Temple and Schur bounds for V₄ as a cubane

All 4 sites are V⁴⁺ (s = 1/2). H = Σ J Sᵢ·Sⱼ over 6 bonds (model values, cm⁻¹):
J = 130 on 2–3
J = 100 on 1–3, 1–4, 3–4
J = 70 on 1–2, 2–4
Bound E(S), the lowest energy of total spin S, and find the ground state's spin.

Bounds are rounded outwards (lower ones down, upper ones up), and the terms of Schur's sum are rounded up. Errors and differences come from the printed numbers.

With S(…) summing spins, H is H₀ = 100 S₁·S₄ + 70 S(1,4)·S₂ + 100 S(1,2,4)·S₃ plus V = 30 S₂·S₃. If S(1,4) and S(1,2,4) have spins a and b, H₀ has Kambe's levels ε = 15 a(a+1) − 15 b(b+1) + 50 S(S+1) − 138.75. Also 30 S₂·S₃ ≥ −30×(1/2)×(1/2 + 1) = −22.5.

By Weyl, a sector's nth level is at least its nth ε − 22.5; ρ is this bound for n = 2. Its first Kambe state has ⟨H⟩ = η ≥ E, where each bond of V adds J × projection factors × the dot product of the groups it joins. V's squared elements w to other states follow from 6j symbols, and only nonzero ones are listed. Temple gives E ≥ η − Σw/(ρ − η) if η < ρ. The Schur complement gives E ≥ L if L < ρ and Σ w/(ε − 22.5 − L) ≤ η − L.

S = 1, 3 multiplets: (a, b) = (1, 3/2) at ε = −65, (0, 1/2) at −50, (1, 1/2) at −20.
  η = −65 + 30×(1/3)×(−5/4) = −77.5, and ρ = −72.5.
  To (1, 1/2) at −20: w = 30²×2/9 = 200
  Temple: E ≥ −77.5 − 200/5 ≥ −117.50, worse than Weyl's −87.5.
  Schur: L = −82.51 works, as 200/40.01 ≤ 4.999 ≤ 5.01.

S = 0, 2 multiplets: (a, b) = (0, 1/2) at ε = −150, (1, 1/2) at −120.
  η = −150 + 30×(−3/4) = −172.5, and ρ = −142.5.
  Every w vanishes, so E = η.

Diagonalization certifies −80.924 ≤ E(1) ≤ −80.923. Errors from that upper end, relative to η − E ≈ −77.5 + 80.923 = 3.423, with Schur and Ritz keeping the lowest Kambe states exactly:
  Weyl: ≥ −87.5 (192%)
  Temple: ≥ −117.50 (1069%)
  1 to 2 states: ≥ −82.51 (46%), ≤ −77.5 (100%)
Second-order perturbation theory, −77.5 − 200/45 ≈ −81.94, is too low by 30% of η − E.

For other spins Weyl gives E(2) ≥ 112.5 from (1, 3/2). So S = 0 is lowest, by between −80.924 + 172.5 = 91.576 and −80.923 + 172.5 = 91.577 cm⁻¹.